Completing the square for a cubic potential on the line

(a) A particle on the line has H = −d²/dx² + V with V = |x|³ (ħ²/2m = 1). E₀ is its lowest energy. Bound E₀ from below by factorizing H, and from above by a trial state.
(b) E₀ is its lowest energy among odd states. The rest is as in (a).

Bounds are rounded outwards (lower ones down, upper ones up). Gaps, and the percentages by which bounds miss, come from the rounded numbers as printed.

(a) The ground state has no node, so work among even states. By symmetry all formulas are written for x > 0.

For real W(x), integrating ‖ψ′ + Wψ‖² by parts gives H = A†A + U, with A = d/dx + W and U = V + W′ − W² (W(0) = 0 leaves no boundary term). As A†A ≥ 0, E₀ ≥ inf U, and a number lies under U if the difference can be written with no negative term.

With W = ax, U = x³ − a²x² + a, and inf U is largest near a = 1.02. For W = x,
  W′ = 1 and W² = x²
  U = x³ − x² + 1
  U − 23/27 = x³ − x² + 4/27 = (x − 2/3)²(x + 1/3) ≥ 0
so E₀ ≥ 23/27 > 0.8518.

Upper bound. The mean energy of any trial state is at least E₀. The state ψ = e^(−a²x²/2) has ⟨xⁿ⁺²⟩/⟨xⁿ⟩ = (n + 1)/(2a²) and ⟨x⟩ = 1/(√π·a), and kinetic energy a²/2. So ⟨H⟩ = a²/2 + 1/(√π·a³), which has a minimum near a = 1.11, and a = 9/8 gives E₀ ≤ 81/128 + 512/(729√π) < 1.0291.

So 0.8518 ≤ E₀ ≤ 1.0291, a gap of 17% of the zero-point energy. Numerically (uncertified) E₀ ≈ 1.02295. On the same scale the lower bound misses it by 17%, and the upper by 0.60%. In the numerical state, ⟨A†A⟩ makes up 14% of E₀ − 23/27 and ⟨U − 23/27⟩ the other 86%.

(b) Writing ψ = xf(|x|) makes f a radial function in 3 dimensions, with ∇²f = f″ + 2f′/x and weight x². Below, x stands for |x|.

For real W(x), integrating ‖f′ + Wf‖² by parts gives H = A†A + U, with A = d/dx + W and U = V + div W − W², where div W = W′ + 2W/x (it is enough to treat f that vanish near x = 0).

With W = ax, U = x³ − a²x² + 3a, and inf U is largest near a = 1.28. For W = 4x/3,
  div W = 4 and W² = 16x²/9
  U = x³ − 16x²/9 + 4
  U − 19/6 = x³ − 16x²/9 + 5/6 = (x − 6/5)²(x + 4/45) + (8/15)(x − 23/20)² ≥ 0
so E₀ ≥ 19/6 > 3.166.

With W = kx + b + a/x, U = x³ − k²x² − 2bkx − 2ak − b² + 3k + (2b − 2ab)/x + (a − a²)/x², and inf U is largest near a = 0.0990, b = −0.327 and k = 1.53. For W = 3x/2 − 3/10 + 7/(80x),
  div W = 9/2 − 3/(5x) + 7/(80x²) and W² = 9x²/4 − 9x/10 + 141/400 − 21/(400x) + 49/(6400x²)
  U = x³ − 9x²/4 + 9x/10 + 1659/400 − 219/(400x) + 511/(6400x²)
  x²(U − 413/125) = x⁵ − 9x⁴/4 + 9x³/10 + 1687x²/2000 − 219x/400 + 511/6400 = (x − 3/10)²[(x − 23/20)²(x + 509/800) + (11/800)(x − 313/220)²] + (81/5500)(x − 119/360)² ≥ 0
so E₀ ≥ 413/125 = 3.304.

Upper bound. The state f = e^(−a²x²/2) has ⟨xⁿ⁺²⟩/⟨xⁿ⟩ = (n + 3)/(2a²) and ⟨x⟩ = 2/(√π·a), and kinetic energy 3a²/2. So ⟨H⟩ = 3a²/2 + 4/(√π·a³), which has a minimum near a = 1.18, and a = 6/5 gives E₀ ≤ 54/25 + 125/(54√π) < 3.466.

So 3.304 ≤ E₀ ≤ 3.466, a gap of 4.7% of the height above the bottom of the well. Numerically (uncertified) E₀ ≈ 3.4506. On the same scale the lower bounds 3.166 and 3.304 miss it by 8.2% and 4.2%, and the upper by 0.45%. In the numerical state, and for the last W, ⟨A†A⟩ makes up 8% of E₀ − 413/125 and ⟨U − 413/125⟩ the other 92%.